Bound states of a network with ten attractive vertices and three leads

The wires are BE, DG, EH, GJ, JK of length 1; HI of length 2; AB, AC, CD, CF, JL, KL of length 3. Half-infinite leads start at C, H and K. A continuous ψ has the energy ∫ψ′² + Σαψ(vertex)², with α = −1 at A, F and G; α = −1/2 at B, C, D, E, H, K and L; α = 0 at I and J. Count the levels λ = −κ² below the continuum, and bound them.

Bounds on λ and κ are rounded outwards (lower ones down, upper ones up), and for the supersolution κ coth κℓ is rounded down and κ/sinh κℓ up. Percentages and factors come from the printed bounds, and are rounded up.

For given vertex values, named after the vertices, the least energy is approached with ψ linear on the wires and nearly constant on the leads:

−A²/3 + 5B²/6 + C²/2 + 5D²/6 + 3E²/2 − 2F²/3 + G² + H² + I²/2 + 7J²/3 + 5K²/6 + L²/6 − 2AB/3 − 2AC/3 − 2BE − 2CD/3 − 2CF/3 − 2DG − 2EH − 2GJ − HI − 2JK − 2JL/3 − 2KL/3
= −(2/3)(F + C/2)² + (1/2)(I − H)² + (1/2)(H − 2E)² − (1/2)(E + 2B)² + (17/6)(B − 2A/17)² − (19/51)(A + 17C/19)² + (55/57)(C − 19D/55)² + (79/110)(D − 110G/79)² − (31/79)(G + 79J/31)² + (454/93)(J − 93K/454 − 31L/454)² + (428/681)(K − 547L/856)² − (193/1712)L².

With five negative squares, there are exactly five negative levels.

Cutting every wire at its midpoint lowers all levels, and forcing ψ = 0 at a vertex's neighbours raises the lowest. Either way, each attractive vertex is left at the centre of a star, whose κ solves one equation.

vertex | cut star | pinned star
A | κ[2 tanh(3κ/2)] = 1, κ ≤ 0.661 | κ[2 coth(3κ)] = 1, κ ≥ 0.429
B, D | κ[tanh(κ/2) + tanh(3κ/2)] = 1/2, κ ≤ 0.538 | unbound: Σ1/ℓ = 4/3 ≥ 1/2
C | κ[1 + 3 tanh(3κ/2)] = 1/2, κ ≤ 0.244 | unbound: Σ1/ℓ = 1 ≥ 1/2
E | κ[2 tanh(κ/2)] = 1/2, κ ≤ 0.723 | unbound: Σ1/ℓ = 2 ≥ 1/2
F | κ[tanh(3κ/2)] = 1, κ ≤ 1.082 | κ[coth(3κ)] = 1, κ ≥ 0.994
G | κ[2 tanh(κ/2)] = 1, κ ≤ 1.044 | unbound: Σ1/ℓ = 2 ≥ 1
H | κ[1 + tanh(κ/2) + tanh(κ)] = 1/2, κ ≤ 0.336 | unbound: Σ1/ℓ = 3/2 ≥ 1/2
K | κ[1 + tanh(κ/2) + tanh(3κ/2)] = 1/2, κ ≤ 0.314 | unbound: Σ1/ℓ = 4/3 ≥ 1/2
L | κ[2 tanh(3κ/2)] = 1/2, κ ≤ 0.436 | unbound: Σ1/ℓ = 2/3 ≥ 1/2

So −1.18 ≤ λ₁ ≤ −0.988.

For given vertex values, the least energy plus κ²∫ψ² is a quadratic form. Its matrix Q has the diagonal α + κ×(leads) + Σκ coth κℓ and the off-diagonals −κ/sinh κℓ. At κ = 1, (κ coth κℓ, κ/sinh κℓ) is (1.313, 0.851) for ℓ = 1; (1.037, 0.276) for ℓ = 2; (1.004, 0.100) for ℓ = 3. Rounded down and applied to (1, 1, 2, 2, 1, 50, 2, 1, 1, 1, 1, 1), Q gives

A: 1.008×1 − 0.100×(1 + 2) = 0.708
B: 1.817×1 − 0.100×1 − 0.851×1 = 0.866
C: 3.512×2 − 0.100×(1 + 2 + 50) = 1.724
D: 1.817×2 − 0.100×2 − 0.851×2 = 1.732
E: 2.126×1 − 0.851×(1 + 1) = 0.424
F: 0.004×50 − 0.100×2 = 0
G: 1.626×2 − 0.851×(2 + 1) = 0.699
H: 2.850×1 − 0.851×1 − 0.276×1 = 1.723
I: 1.037×1 − 0.276×1 = 0.761
J: 3.630×1 − 0.851×(2 + 1) − 0.100×1 = 0.977
K: 2.817×1 − 0.851×1 − 0.100×1 = 1.866
L: 1.508×1 − 0.100×(1 + 1) = 1.308

Such a positive vector with no negative row (a supersolution) makes Q positive semidefinite, so λ₁ ≥ −1. In general Q has one negative pivot for each level below −κ². Take the pivots from A to L.

At κ = 0.998 they are 1.01, 1.80, 3.50, 1.81, 1.72, 0.00014, 1.21, 2.42, 1.00, 3.03, 2.57, 1.50, and at 0.997 the negative one is F's −0.00085, so −0.9961 ≤ λ₁ ≤ −0.9940.
At κ = 0.557 they are 0.196, 0.958, 1.55, 1.17, 0.723, −0.435, 0.431, 0.603, 0.413, 0.690, 0.449, 0.034, and at 0.556 the negative ones are F's −0.44 and L's −0.027, so −0.3103 ≤ λ₂ ≤ −0.3091.
At κ = 0.536 they are 0.162, 0.865, 1.36, 1.14, 0.548, −0.463, 0.387, 0.157, −0.423, 0.762, 0.517, 0.105, and at 0.535 the negative ones are F's −0.47, I's −0.77 and L's −0.20, so −0.2873 ≤ λ₃ ≤ −0.2862.
At κ = 0.338 they are −0.119, 1.65, 1.56, 0.927, 0.884, −0.620, 0.036, 0.210, −0.452, 2.00, 0.834, 0.128, and at 0.337 the negative ones are A's −0.12, F's −0.62, I's −0.53 and L's −0.20, so −0.11425 ≤ λ₄ ≤ −0.11356.
At κ = 0.127 they are −0.301, 1.21, 0.924, 0.740, 0.580, −0.807, −0.325, −0.407, 1.11, 5.81, 0.811, 0.0011, and at 0.126 the negative ones are A's −0.30, F's −0.81, G's −0.33, H's −0.41 and L's −0.00016, so −0.01613 ≤ λ₅ ≤ −0.01587.

Against those upper bounds, κ² of the deepest cut stars overstates the binding energies by at most 18%, a factor of 3.6, 83%, a factor of 3.9 and a factor of 19, and the supersolution, with κ set just above the numerical ground state's, overstates the first by at most 0.61%.